Density-matrix bounds for thionylimide (HNSO) as the N–S bond stretches, (8e, 8o)

The model geometry is planar Cs, with these bond lengths in Å: N–S 1.52; S–O 1.47; N–H 1.03. Angles: O–S–N 120°, H–N–S 115°. Dihedral: H–N–S–O 0°. From there N–S is set to r = 1.52, 1.8, 2.2, 2.6, 3 and 3.8 Å, the pieces moving rigidly. At each point H is the Coulomb Hamiltonian of 8 electrons in the 8 natural orbitals of a ¹A′ CASSCF/cc-pVDZ solution, with 12 inner orbitals (10 a′, 2 a″) kept full. This finite model is defined by its integrals in double precision, and its lower bounds say nothing about the continuum.

Orbitals at 1.52 Å (Cs labels; main atomic weights):
1 (a′): σ(S–O); S 3p 40%, O 2p 37%
2 (a′): σ(N–H); N 2p 56%, H 1s 34%
3 (a′): σ(N–S, S–O); N 2p 48%, O 2p 31%
4 (a″): mixed π; N 2p 57%, O 2p 29%
5 (a″): π*(N–S, S–O); S 3p 42%, N 2p 37%
6 (a′): σ*(N–S, S–O); S 3p 32%, N 2p 20%, S 3s 18%
7 (a′): σ*(N–H); H 1s 55%, N 2p 30%
8 (a′): σ*(N–S, S–O); S 3p 41%, O 2p 12%, non-valence 28%

E(r) is H's lowest singlet eigenvalue, in millihartree (mEh) from −527.333 hartree. The correlation energy will mean its depth below the restricted Hartree–Fock solution of H that is reached from Φ, the closed-shell determinant of these orbitals with most weight in that state. How do the lower bounds hold up along this path, and do MP2 or coupled cluster fall below them?

Energy bounds are rounded outwards (lower ones down, upper ones up), and MP2, CCSD and CCSD(T) energies towards E. The bounds' gaps, and the percentages that follow, come from the printed numbers.

⟨H⟩ is linear in the one- and two-electron density matrices (the moments), so its minimum under conditions that every state obeys is a lower bound, here certified in interval arithmetic. The minimizing moments are called the optimum. With annihilators a, occupations n = a†a and their total N, ⟨B†B⟩ ≥ 0 for any linear combination B of monomials aa (D), a†a† (Q) or a†a (G). For aaa (T1) or a†aa (T2), the three-electron terms cancel in ⟨B†B + BB†⟩ ≥ 0. The moments are spin-invariant, and obey the sum rules ⟨X(N − 8)⟩ = ⟨XS_z⟩ = 0 for X = 1 or a†a.

Full CI gives the trial state Ψ (¹A′), which is numerically exact, so the gaps below are the lower bounds' own slack.
r | natural occupations | weight of Φ | correlation energy | E ≤
1.52 Å | 1.98 1.98 1.97 1.92 0.08 0.03 0.02 0.01 | 0.93 | 119 | −119.113
1.8 Å | 1.98 1.97 1.94 1.81 0.19 0.06 0.02 0.01 | 0.86 | 157 | −91.891
2.2 Å | 1.98 1.97 1.82 1.53 0.47 0.19 0.03 0.02 | 0.68 | 209 | −30.906
2.6 Å | 1.98 1.97 1.50 1.21 0.79 0.50 0.03 0.02 | 0.43 | 201 | −7.517
3 Å | 1.98 1.97 1.26 1.08 0.92 0.74 0.03 0.02 | 0.29 | 198 | −3.802
3.8 Å | 1.98 1.97 1.07 1.01 0.99 0.93 0.03 0.02 | 0.21 | 201 | −2.023

Lower bounds, with each gap as a share of the correlation energy:
r | DQ | DQG | DQG+T1 | DQG+T1+T2
1.52 Å | −817 (586%) | −127.50 (7.0%) | −122.44 (2.8%) | −119.575 (0.39%)
1.8 Å | −1465 (875%) | −103.15 (7.2%) | −96.72 (3.1%) | −92.791 (0.57%)
2.2 Å | −1956 (921%) | −44.55 (6.5%) | −35.96 (2.4%) | −32.479 (0.75%)
2.6 Å | −2284 (1133%) | −16.99 (4.7%) | −9.73 (1.1%) | −8.219 (0.35%)
3 Å | −2549 (1285%) | −9.89 (3.1%) | −4.561 (0.38%) | −3.961 (0.080%)
3.8 Å | −2898 (1441%) | −5.05 (1.5%) | −2.293 (0.13%) | −2.035 (0.0060%)
mean seconds | 0.1 | 0.3 | 0.6 | 4.7

Next is the DQG optimum, uncertified. An eigenvalue is the least value of a condition's mean square over B with coefficients of norm 1 (– if above −10⁻⁵).
r | DQG gap | largest difference from Ψ's occupations | T1 eigenvalue | T2 eigenvalue | gap closed by T1
1.52 Å | 8.387 | 0.0097 | −0.0048 | −0.0072 | 60%
1.8 Å | 11.259 | 0.017 | −0.0091 | −0.017 | 57%
2.2 Å | 13.644 | 0.060 | −0.027 | −0.046 | 63%
2.6 Å | 9.473 | 0.031 | −0.044 | −0.073 | 77%
3 Å | 6.088 | 0.059 | −0.056 | −0.095 | 88%
3.8 Å | 3.027 | 0.039 | −0.058 | −0.096 | 91%

At 1.52 Å, Ψ has the leading weights |22220000⟩ 0.927, |22202000⟩ 0.030, |22111100⟩ 0.012 (digits are occupations of that point's natural orbitals, in order). The DQG optimum violates T1, for example on orbitals 2 [σ(N–H)], 7 [σ*(N–H)] and 8 [σ*(N–S, S–O)]. Take B₁ = a₈↑a₇↓a₂↑ and B₂ = a₇↓a₇↑a₂↑ (braces are anticommutators).
rounded mean of | Ψ | DQG
{B₁†, B₁} = n₂↑n₇↓n₈↑ + (1−n₂↑)(1−n₇↓)(1−n₈↑) = 1 − n₂↑ − n₇↓ − n₈↑ + n₂↑n₇↓ + n₂↑n₈↑ + n₇↓n₈↑ | 0.0036 | 0.0021
{B₂†, B₂} = n₂↑n₇↑n₇↓ + (1−n₂↑)(1−n₇↑)(1−n₇↓) | 0.0014 | 0.0003
{B₁†, B₂} = −[n₂↑n₇↓ − (1−n₂↑)(1−n₇↓)]a†₈↑a₇↑ = (1 − n₂↑ − n₇↓)a†₈↑a₇↑ | −0.0014 | −0.0021
In the last column the cross term's size exceeds the Cauchy–Schwarz limit √(0.0021×0.0003) = 0.0008. For B = B₁ + B₂, ⟨B†B + BB†⟩ = 0.0021 + 0.0003 − 2×0.0021 = −0.0018, against 0.0022 in Ψ. Alone, this 2×2 block gives E ≥ −127.42, closing 1.0% of the gap.

That optimum also violates T2, for example on orbitals 3 [σ(N–S, S–O)], 4 [mixed π], 5 [π*(N–S, S–O)] and 6 [σ*(N–S, S–O)]. Take B₁ = a†₃↓a₄↓a₄↑ and B₂ = a†₆↑a₅↑a₄↑.
rounded mean of | Ψ | DQG
{B₁†, B₁} = (1−n₃↓)n₄↑n₄↓ + n₃↓(1−n₄↑)(1−n₄↓) = n₃↓ − n₃↓n₄↑ − n₃↓n₄↓ + n₄↑n₄↓ | 0.0396 | 0.0437
{B₂†, B₂} = n₄↑n₅↑(1−n₆↑) + (1−n₄↑)(1−n₅↑)n₆↑ | 0.0013 | −0.0003
{B₁†, B₂} = [n₄↑ + (1−n₄↑)]a†₄↓a†₆↑a₅↑a₃↓ = a†₄↓a†₆↑a₅↑a₃↓ | 0.0045 | 0.0062
The last column's −0.0003 for B₂ is already impossible, and the cross term makes it worse. For B = B₁ − 5B₂, ⟨B†B + BB†⟩ = 0.0437 − 25×0.0003 − 10×0.0062 = −0.0258, against 0.0271 in Ψ. Alone, this 2×2 block gives E ≥ −127.45, closing 0.6% of the gap.

At 2.2 Å, where the DQG gap is largest in mEh, Ψ has the leading weights |22220000⟩ 0.684, |22202000⟩ 0.180, |22111100⟩ 0.044. The DQG optimum violates T2, for example on orbitals 3 [σ(N–S)], 4 [mixed π], 5 [π*(N–S, S–O)] and 6 [σ*(N–S)]. Take B₁ = a†₃↓a₅↑a₄↑ and B₂ = a†₅↓a₆↑a₅↑.
rounded mean of | Ψ | DQG
{B₁†, B₁} = (1−n₃↓)n₄↑n₅↑ + n₃↓(1−n₄↑)(1−n₅↑) = n₃↓ − n₃↓n₄↑ − n₃↓n₅↑ + n₄↑n₅↑ | 0.002 | 0.000
{B₂†, B₂} = n₅↑(1−n₅↓)n₆↑ + (1−n₅↑)n₅↓(1−n₆↑) | 0.002 | −0.003
{B₁†, B₂} = −[n₅↑ + (1−n₅↑)]a†₄↑a†₅↓a₆↑a₃↓ = −a†₄↑a†₅↓a₆↑a₃↓ | 0.000 | −0.011
The last column's −0.003 for B₂ is already impossible, and the cross term makes it worse. For B = B₁ + B₂, ⟨B†B + BB†⟩ = 0.000 − 0.003 − 2×0.011 = −0.025, against 0.004 in Ψ. Alone, this 2×2 block gives E ≥ −43.93, closing 4.5% of the gap.

That optimum also violates T1, for example on orbitals 4 [mixed π], 5 [π*(N–S, S–O)] and 6 [σ*(N–S)]. Take B₁ = a₆↓a₅↑a₄↑ and B₂ = a₆↑a₅↑a₄↓.
rounded mean of | Ψ | DQG
{B₁†, B₁} = n₄↑n₅↑n₆↓ + (1−n₄↑)(1−n₅↑)(1−n₆↓) = 1 − n₄↑ − n₅↑ − n₆↓ + n₄↑n₅↑ + n₄↑n₆↓ + n₅↑n₆↓ | 0.021 | 0.006
{B₂†, B₂} = n₄↓n₅↑n₆↑ + (1−n₄↓)(1−n₅↑)(1−n₆↑) | 0.001 | −0.003
{B₁†, B₂} = [n₅↑ + (1−n₅↑)]a†₄↑a†₆↓a₆↑a₄↓ = a†₄↑a†₆↓a₆↑a₄↓ | 0.002 | 0.014
The last column's −0.003 for B₂ is already impossible, and the cross term makes it worse. For B = B₁ − B₂, ⟨B†B + BB†⟩ = 0.006 − 0.003 − 2×0.014 = −0.025, against 0.018 in Ψ. Alone, this 2×2 block gives E ≥ −44.21, closing 2.5% of the gap.

At 3.8 Å, Ψ has the leading weights |22111100⟩ 0.240, |22220000⟩ 0.206, |22202000⟩ 0.198. The DQG optimum violates T1, for example on orbitals 3 [σ(N–S)], 4 [mixed π], 5 [π*(N–S, S–O)] and 6 [σ*(N–S)]. Take B₁ = a₅↓a₅↑a₃↑ and B₂ = a₆↓a₅↑a₄↑.
rounded mean of | Ψ | DQG
{B₁†, B₁} = n₃↑n₅↑n₅↓ + (1−n₃↑)(1−n₅↑)(1−n₅↓) = 1 − n₃↑ − n₅↑ − n₅↓ + n₃↑n₅↑ + n₃↑n₅↓ + n₅↑n₅↓ | 0.375 | 0.488
{B₂†, B₂} = n₄↑n₅↑n₆↓ + (1−n₄↑)(1−n₅↑)(1−n₆↓) | 0.164 | 0.026
{B₁†, B₂} = [n₅↑ + (1−n₅↑)]a†₃↑a†₅↓a₆↓a₄↑ = a†₃↑a†₅↓a₆↓a₄↑ | −0.248 | −0.182
For B = B₁ + 2B₂, the last column gives ⟨B†B + BB†⟩ = 0.488 + 4×0.026 − 4×0.182 = −0.136, against 0.039 in Ψ. Alone, this 2×2 block, the better of two tried, gives E ≥ −5.00, closing 1.7% of the gap.

MP2, CCSD (iterated from the CISD amplitudes) and CCSD(T) are floating-point values for the same H, on the restricted Hartree–Fock solution that Φ relaxes to. A value below a lower bound is marked with the first rung that shows it. A – means that the method was not run, the reference being too poor, or did not converge. Unmarked values lie above E.
r | HOMO–LUMO gap (hartree) | MP2 | CCSD | CCSD(T)
1.52 Å | 0.58 | −105.3 | −117.81 | −118.25
1.8 Å | 0.42 | −77.4 | −88.8 | −89.6
2.2 Å | 0.33 | 106.9 | −17.5 | −92.6 < DQG
2.6 Å | 0.36 | 158.9 | – | –
3 Å | 0.35 | 163.5 | – | –
3.8 Å | 0.34 | 172.7 | – | –
CCSD(T) is below this H's exact energy at 2.2 Å, by at least −32.479 − (−92.6) = 60.121 mEh (29% of the correlation energy).

One point's lower bound and another's upper bound enclose E(3.8 Å) − E(1.52 Å), which the trial energies put at 117.09.
conditions | at least | at most | width over that
DQG | −5.05 − (−119.113) = 114.063 | −2.023 − (−127.50) = 125.477 | 9.7%
DQG+T1 | −2.293 − (−119.113) = 116.82 | −2.023 − (−122.44) = 120.417 | 3.1%
DQG+T1+T2 | −2.035 − (−119.113) = 117.078 | −2.023 − (−119.575) = 117.552 | 0.40%
DQG proves that 1.52 Å is the lowest of these points in this orbital space, whereas DQ cannot rule out 1.8 Å, 2.2 Å, 2.6 Å, 3 Å or 3.8 Å.